An electron in a quarter disc with a harmonic potential and a Neumann wall: local-energy bounds

In effective atomic units, H = −½∇² + 0.0002r² acts in the 2D continuum region r < 12, 0 < φ < π/2, with ∂ψ/∂r = 0 at r = 12 and ψ = 0 on the flat part of the boundary. Bound E, the lowest level with the angular factor sin 2φ, from both sides. Levels are counted within that sector.

Bounds, including intermediate ones, are rounded outwards (lower ones down, upper ones up). Gaps and shortfalls come from the printed numbers.

Since 0.0002r² ≥ 0, and the lowest level without it is at least 0.03239, E ≥ 0.03239.

The angular factor is an eigenfunction of the angular Laplacian with eigenvalue −4. Put r = 12x and write the radial function as r² f(x). On 0 < x < 1,
  Hf = [−625x f″ − 3125f′ + 5184x³ f]/(180000x).
The boundary condition is f′(1) = −2f(1). If f > 0 inside, E lies between the extremes of the local energy e = Hf/f (Barta). For e to stay finite, f needs f′(0) = 0.

Degree 2 allows:
  f = 2 − x²,
  f′ = −2x,
  f″ = −2,
  180000x·Hf = 7500x + 10368x³ − 5184x⁵,
  e = (625 + 864x² − 432x⁴)/(30000 − 15000x²).
Expand both polynomials in x^j(1 − x)^(4 − j):
j | numerator | denominator | ratio
0 | 625 | 30000 | 0.0208
1 | 2500 | 120000 | 0.0208
2 | 4614 | 165000 | 0.0280
3 | 4228 | 90000 | 0.0470
4 | 1057 | 15000 | 0.0705
The denominators are positive, so f has no other zero and e is a weighted mean of the ratios. Rows 0 and 4 prove 0.0208 ≤ E ≤ 0.0705.

Degree 3 does better:
  f = 3 − 4x² + 2x³,
  f′ = −8x + 6x²,
  f″ = −8 + 12x,
  180000x·Hf = 30000x − 26250x² + 15552x³ − 20736x⁵ + 10368x⁶,
  e = (5000 − 4375x + 2592x² − 3456x⁴ + 1728x⁵)/(90000 − 120000x² + 60000x³).
Expand both polynomials in x^j(1 − x)^(5 − j):
j | numerator | denominator | ratio
0 | 5000 | 90000 | 0.0556
1 | 20625 | 450000 | 0.0458
2 | 35092 | 780000 | 0.0450
3 | 31526 | 600000 | 0.0525
4 | 11820 | 210000 | 0.0563
5 | 1489 | 30000 | 0.0496
Rows 2 and 4, rounded outwards, prove 0.0449 ≤ E ≤ 0.0563. Subdivision sharpens that to 0.0480 ≤ E ≤ 0.0556, with e least near x = 0.36.

The next level in the sector is Δ ≈ 0.116 higher. Polynomials fitted to flatten e about a numerical solution's energy, checked exactly, give:
degree | lower | upper | gap/Δ | seconds
4 | 0.0480 | 0.0546 | 0.057 | 0.007
6 | 0.05135 | 0.05158 | 0.0020 | 0.01
8 | 0.0514628 | 0.0514681 | 4.6e-5 | 0.01
10 | 0.051465373 | 0.051465454 | 7.0e-7 | 0.02

At E ≈ 0.05147 the eigenfunction's series begins 1 − 1.24x², and f/3 begins 1 − 1.33x² + 0.667x³. The printed f of degree 3 has ⟨r⟩ ≈ 9.533, against 9.508 for the eigenfunction (both uncertified). Its bounds are 0.066 Δ apart, while its mean energy is only 6.4e-5 Δ above E (from unrounded values). The comparison bound falls short of the best upper bound by 0.16 Δ (potential's minimum).

Local-energy bounds on the same level with ∂ψ/∂r = −σψ at r = 12:
σ | lower | upper
0 | 0.05146 | 0.05147
0.08 | 0.06066 | 0.06067
0.8 | 0.08913 | 0.08914
∞ (ψ = 0) | 0.10319 | 0.10320